Casimir inequalities for the spin-(1, ½, ½) Heisenberg diamond chain

Each cell n ∈ ℤ has spins aₙ, bₙ and cₙ of lengths 1, ½ and ½ (ħ = 1), and

H = Σₙ [4 (aₙ·bₙ + aₙ·cₙ + bₙ·aₙ₊₁ + cₙ·aₙ₊₁) + 3 bₙ·cₙ].

Bound the ground-state energy per cell, e, in exact rationals by adding angular momenta.

Bounds and percentage ranges are rounded outwards (lower ends down, upper ends up). The gap and percentages come from the printed bounds.

Averaged over n, let x = ⟨aₙ·bₙ + aₙ·cₙ + bₙ·aₙ₊₁ + cₙ·aₙ₊₁⟩/4 and y = ⟨bₙ·cₙ⟩, so that e = 16x + 3y. A block here is two groups of spins, with one coupling inside each and one between them. The pairs in a group of total length A add up to [A(A + 1) − Σs(s + 1)]/2, and groups of lengths A ≥ B have a scalar product in [−B(A + 1), AB]. A block's lowest level, averaged over its images under the lattice's symmetries, is a linear inequality on the means, and a linear program combines these.

Single bonds give x ≥ −1 and y ≥ −3/4, so e ≥ −16 − 9/4 = −73/4 = −18.25.

Blocks of three spins:
- b₁·(a₁ + a₂) ≥ −½×(2 + 1), so x ≥ −3/4 (the last optimum had −1).
- With b₁ + c₁ of length 0 or 1, a₁·(b₁ + c₁) + 2 b₁·c₁ is at least 0 − 3/2 = −3/2 or −2 + 1/2 = −3/2, so x + y ≥ −3/4 (was −7/4).
Then e = 13x + 3(x + y) ≥ −39/4 − 9/4 = −12. An optimal point is x = −3/4, y = 0.

Blocks of four spins:
- With b₁ + c₁ of length 0 or 1, (a₁ + a₂)·(b₁ + c₁) + 3 b₁·c₁ is at least 0 − 9/4 = −9/4 or −3 + 3/4 = −9/4, so 4x + 3y ≥ −9/4 (was −3).
Then e = 12x + (4x + 3y) ≥ −9 − 9/4 = −45/4 = −11.25. An optimal point is x = −3/4, y = 1/4. Such blocks of five or six gain nothing in x and y alone.

All two-group blocks of up to six among seven consecutive spins (ordered a₁, b₁, c₁, a₂, …), with 9 unknowns, stay at −45/4.

From above, take products of blocks in which two groups at full length are coupled to their least total spin. The projection theorem gives the moments, and a bond between blocks has their product. Periods of 1, 2 and 3 cells were searched.
- Single spins, repeated every cell: point a₁ up and b₁, c₁ down. Then x = −1/2 and y = 1/4, so e ≤ −29/4 = −7.25.
- Pairs: nothing lower was found.
- Up to five spins, repeated every three cells: couple a₁ + a₂ (spin 2) with b₁ + c₁ (spin 1) to total spin 1, pointing up, so that, for example, ⟨a₁·b₁⟩ = −3/4, ⟨aᶻ₁⟩ = 3/4 and ⟨bᶻ₁⟩ = −1/4; couple b₂ + c₂ + b₃ + c₃ (spin 2) with a₃ to total spin 1, pointing down, so that, for example, ⟨b₂·a₃⟩ = −3/4, ⟨bᶻ₂⟩ = −3/8 and ⟨aᶻ₃⟩ = 1/2. Then x = (−8×3/4 − 4×9/32)/12 = −19/32 and y = 1/4, so e ≤ −35/4 = −8.75.

Numerically, weighted clusters of 10 spins certify e ≥ −10.592 (0.4 s for the best cluster tried), and a matrix-product state of bond dimension 32 certifies e ≤ −10.461 (0.9 s). The gap between the rational bounds −45/4 and −35/4 is 2.50, about 24% of |e| ≈ 10.461. By the numerical bounds, the rational lower bound's own error is 26 to 32% of that gap.

The matrix-product state has x = −0.7007 and y = 0.2500 (uncertified). Its excess over −45/4 is the sum of each inequality's slack times its multiplier:

inequality | slack | multiplier | product
x ≥ −3/4 | 0.0493 | 12 | 0.5916
4x + 3y ≥ −9/4 | 0.1972 | 1 | 0.1972

These products, from the rounded means, add up to 0.7888.

With coupling J on the y bonds, e = 16x + Jy. The inequalities above give:

J | optimal x, y | e ≥
0 to 12 | −3/4, 1/4 | −12 + (1/4)J
12 to 16 | 0, −3/4 | −(3/4)J